Frustration among twelve commuting Pauli strings on five qubits

Each site has a spin ½ with Pauli matrices X, Y, Z, and a string is a product of these. Using the relations among its commuting terms, find the lowest eigenvalue E₀ of
  (a) H = −Z₁Z₂ + Z₃Z₄ − Z₃X₅ − Z₄X₅ + Y₁Y₂Z₃ − Y₁Y₂Z₄ + X₁X₂Z₄ − Z₁Z₂Z₃Z₄ − Z₁X₃Y₄Y₅ − Z₁Y₃Y₄Z₅ − Z₂X₃X₄Z₅ − Z₂Y₃X₄Y₅
  (b) H = −2Y₁X₂ + X₃Z₄ + 2X₃Z₅ − 2Z₄Z₅ − Z₁Z₂X₃ + X₁Y₂X₃ − 2Z₁Z₂Z₄ − 2X₁Y₂Z₅ − Z₁Z₂Z₅ − 2Y₁X₂X₃Z₄ − 2Y₁Y₃Y₄X₅ − X₂Z₃Y₄Y₅
  (c) H = −4X₁X₂ − 5Y₃X₄ + 2Y₃Z₅ − 3X₄Z₅ − 3Y₁Y₂Y₃ − 5Z₁Z₂Y₃ − 5Y₁Y₂X₄ + 3Y₁Y₂Z₅ − 2X₁X₂Y₃Z₅ − 2X₁X₃Z₄Y₅ − 2X₂X₃Z₄Y₅ − 2X₂Z₃Z₄X₅
  (d) H = −2X₁Z₂ − 2Z₃X₄ − 2Z₃X₅ + 3X₄X₅ + 2Z₁X₂Z₃ − 3Y₁Y₂Z₃ − 3Y₁Y₂X₄ − 3Z₁X₂X₄ − 3Y₁Y₂X₅ − Z₂Y₃Y₄Z₅ − 2Z₂Y₃Z₄Y₅ + 2Z₁X₂Z₃X₄X₅

(a) Give each string the sign that H favours: g₁ = Z₁Z₂, g₂ = −Z₃Z₄, g₃ = Z₃X₅, g₄ = Z₄X₅, g₅ = −Y₁Y₂Z₃, g₆ = Y₁Y₂Z₄, g₇ = −X₁X₂Z₄, g₈ = Z₁Z₂Z₃Z₄, g₉ = Z₁X₃Y₄Y₅, g₁₀ = Z₁Y₃Y₄Z₅, g₁₁ = Z₂X₃X₄Z₅, g₁₂ = Z₂Y₃X₄Y₅. With the projectors uₖ = (1 − gₖ)/2,
  H = −12 + 2u₁ + 2u₂ + 2u₃ + 2u₄ + 2u₅ + 2u₆ + 2u₇ + 2u₈ + 2u₉ + 2u₁₀ + 2u₁₁ + 2u₁₂.

Where a product is −1, at least one factor is −1. Among the frustrated products are
  g₁g₂g₈ = (−Z₁Z₂Z₃Z₄)(Z₁Z₂Z₃Z₄) = −1, so u₁ + u₂ + u₈ ≥ 1
  g₂g₃g₄ = (−Z₄X₅)(Z₄X₅) = −1, so u₂ + u₃ + u₄ ≥ 1
  g₃g₉g₁₀ = (−Z₁Y₃Y₄Z₅)(Z₁Y₃Y₄Z₅) = −1, so u₃ + u₉ + u₁₀ ≥ 1
  g₅g₇g₈ = (−Z₁Z₂Z₃Z₄)(Z₁Z₂Z₃Z₄) = −1, so u₅ + u₇ + u₈ ≥ 1
  g₁g₄g₁₀g₁₂ = (Z₁Z₂Z₄X₅)(Z₁Y₃Y₄Z₅)(Z₂Y₃X₄Y₅) = (−Z₂Y₃X₄Y₅)(Z₂Y₃X₄Y₅) = −1, so u₁ + u₄ + u₁₀ + u₁₂ ≥ 1
  g₅g₇g₉g₁₂ = (−Z₁Z₂Z₃Z₄)(Z₁X₃Y₄Y₅)(Z₂Y₃X₄Y₅) = (−Z₂Y₃X₄Y₅)(Z₂Y₃X₄Y₅) = −1, so u₅ + u₇ + u₉ + u₁₂ ≥ 1
With weights 1, 1, 1, 1, 1 and 1 they add up to 2u₁ + 2u₂ + 2u₃ + 2u₄ + 2u₅ + 2u₇ + 2u₈ + 2u₉ + 2u₁₀ + 2u₁₂ ≥ 6. No coefficient exceeds H's, so E₀ ≥ −12 + 6 = −6.

The strings g₁, g₂, g₃, g₅ and g₉ are independent, so some state has g₁ = g₂ = g₃ = g₅ = 1, g₉ = −1. In it
  g₄ = −g₂g₃ = −1
  g₆ = g₂g₅ = 1
  g₇ = g₁g₂g₅ = 1
  g₈ = −g₁g₂ = −1
  g₁₀ = −g₃g₉ = 1
  g₁₁ = −g₁g₂g₃g₉ = 1
  g₁₂ = −g₁g₂g₉ = 1
It pays for g₄, g₈ and g₉, and has energy −12 + 2 + 2 + 2 = −6. The bounds meet, so E₀ = −6.

(b) Let g₁ = Y₁X₂, g₂ = −X₃Z₄, g₃ = −X₃Z₅, g₄ = Z₄Z₅, g₅ = Z₁Z₂X₃, g₆ = −X₁Y₂X₃, g₇ = Z₁Z₂Z₄, g₈ = X₁Y₂Z₅, g₉ = Z₁Z₂Z₅, g₁₀ = Y₁X₂X₃Z₄, g₁₁ = Y₁Y₃Y₄X₅, g₁₂ = X₂Z₃Y₄Y₅. Then
  H = −19 + 4u₁ + 2u₂ + 4u₃ + 4u₄ + 2u₅ + 2u₆ + 4u₇ + 4u₈ + 2u₉ + 4u₁₀ + 4u₁₁ + 2u₁₂.

Among the frustrated products are
  g₁g₂g₁₀ = (−Y₁X₂X₃Z₄)(Y₁X₂X₃Z₄) = −1, so u₁ + u₂ + u₁₀ ≥ 1
  g₃g₅g₉ = (−Z₁Z₂Z₅)(Z₁Z₂Z₅) = −1, so u₃ + u₅ + u₉ ≥ 1
  g₆g₇g₁₀ = (−Y₁X₂X₃Z₄)(Y₁X₂X₃Z₄) = −1, so u₆ + u₇ + u₁₀ ≥ 1
With weights 2, 2 and 2 they add up to 2u₁ + 2u₂ + 2u₃ + 2u₅ + 2u₆ + 2u₇ + 2u₉ + 4u₁₀ ≥ 6, so E₀ ≥ −19 + 6 = −13.

The strings g₁, g₂, g₃, g₅ and g₁₁ are independent, so some state has g₁ = g₂ = g₃ = g₁₁ = 1, g₅ = −1. In it
  g₄ = g₂g₃ = 1
  g₆ = −g₁g₅ = 1
  g₇ = −g₂g₅ = 1
  g₈ = −g₁g₃g₅ = 1
  g₉ = −g₃g₅ = 1
  g₁₀ = −g₁g₂ = −1
  g₁₂ = g₁g₃g₁₁ = 1
It pays for g₅ and g₁₀, and has energy −19 + 2 + 4 = −13. The bounds meet, so E₀ = −13.

(c) Let g₁ = X₁X₂, g₂ = Y₃X₄, g₃ = −Y₃Z₅, g₄ = X₄Z₅, g₅ = Y₁Y₂Y₃, g₆ = Z₁Z₂Y₃, g₇ = Y₁Y₂X₄, g₈ = −Y₁Y₂Z₅, g₉ = X₁X₂Y₃Z₅, g₁₀ = X₁X₃Z₄Y₅, g₁₁ = X₂X₃Z₄Y₅, g₁₂ = X₂Z₃Z₄X₅. Then
  H = −38 + 8u₁ + 10u₂ + 4u₃ + 6u₄ + 6u₅ + 10u₆ + 10u₇ + 6u₈ + 4u₉ + 4u₁₀ + 4u₁₁ + 4u₁₂.

Among the frustrated products are
  g₁g₅g₆ = (−Z₁Z₂Y₃)(Z₁Z₂Y₃) = −1, so u₁ + u₅ + u₆ ≥ 1
  g₂g₃g₄ = (−X₄Z₅)(X₄Z₅) = −1, so u₂ + u₃ + u₄ ≥ 1
  g₄g₇g₈ = (Y₁Y₂Z₅)(−Y₁Y₂Z₅) = −1, so u₄ + u₇ + u₈ ≥ 1
  g₉g₁₀g₁₂ = (−X₂Z₃Z₄X₅)(X₂Z₃Z₄X₅) = −1, so u₉ + u₁₀ + u₁₂ ≥ 1
  g₁g₂g₆g₇ = (X₁X₂Y₃X₄)(Z₁Z₂Y₃)(Y₁Y₂X₄) = (−Y₁Y₂X₄)(Y₁Y₂X₄) = −1, so u₁ + u₂ + u₆ + u₇ ≥ 1
With weights 6, 4, 2, 4 and 2 they add up to 8u₁ + 6u₂ + 4u₃ + 6u₄ + 6u₅ + 8u₆ + 4u₇ + 2u₈ + 4u₉ + 4u₁₀ + 4u₁₂ ≥ 18, so E₀ ≥ −38 + 18 = −20.

The strings g₁, g₂, g₃, g₅ and g₁₀ are independent, so some state has g₁ = g₁₀ = −1, g₂ = g₃ = g₅ = 1. In it
  g₄ = −g₂g₃ = −1
  g₆ = −g₁g₅ = 1
  g₇ = g₂g₅ = 1
  g₈ = g₃g₅ = 1
  g₉ = −g₁g₃ = 1
  g₁₁ = g₁g₁₀ = 1
  g₁₂ = g₁g₃g₁₀ = 1
It pays for g₁, g₄ and g₁₀, and has energy −38 + 8 + 6 + 4 = −20. The bounds meet, so E₀ = −20.

(d) Let g₁ = X₁Z₂, g₂ = Z₃X₄, g₃ = Z₃X₅, g₄ = −X₄X₅, g₅ = −Z₁X₂Z₃, g₆ = Y₁Y₂Z₃, g₇ = Y₁Y₂X₄, g₈ = Z₁X₂X₄, g₉ = Y₁Y₂X₅, g₁₀ = Z₂Y₃Y₄Z₅, g₁₁ = Z₂Y₃Z₄Y₅, g₁₂ = −Z₁X₂Z₃X₄X₅. Then
  H = −28 + 4u₁ + 4u₂ + 4u₃ + 6u₄ + 4u₅ + 6u₆ + 6u₇ + 6u₈ + 6u₉ + 2u₁₀ + 4u₁₁ + 4u₁₂.

Among the frustrated products are
  g₁g₅g₆ = (−Y₁Y₂Z₃)(Y₁Y₂Z₃) = −1, so u₁ + u₅ + u₆ ≥ 1
  g₃g₈g₁₂ = (Z₁X₂Z₃X₄X₅)(−Z₁X₂Z₃X₄X₅) = −1, so u₃ + u₈ + u₁₂ ≥ 1
  g₄g₇g₉ = (−Y₁Y₂X₅)(Y₁Y₂X₅) = −1, so u₄ + u₇ + u₉ ≥ 1
With weights 4, 4 and 6 they add up to 4u₁ + 4u₃ + 6u₄ + 4u₅ + 4u₆ + 6u₇ + 4u₈ + 6u₉ + 4u₁₂ ≥ 14, so E₀ ≥ −28 + 14 = −14.

The strings g₁, g₂, g₃, g₅ and g₁₀ are independent, so some state has g₁ = g₂ = g₃ = g₁₀ = 1, g₅ = −1. In it
  g₄ = −g₂g₃ = −1
  g₆ = −g₁g₅ = 1
  g₇ = −g₁g₂g₅ = 1
  g₈ = −g₂g₅ = 1
  g₉ = −g₁g₃g₅ = 1
  g₁₁ = g₂g₃g₁₀ = 1
  g₁₂ = g₂g₃g₅ = −1
It pays for g₄, g₅ and g₁₂, and has energy −28 + 6 + 4 + 4 = −14. The bounds meet, so E₀ = −14.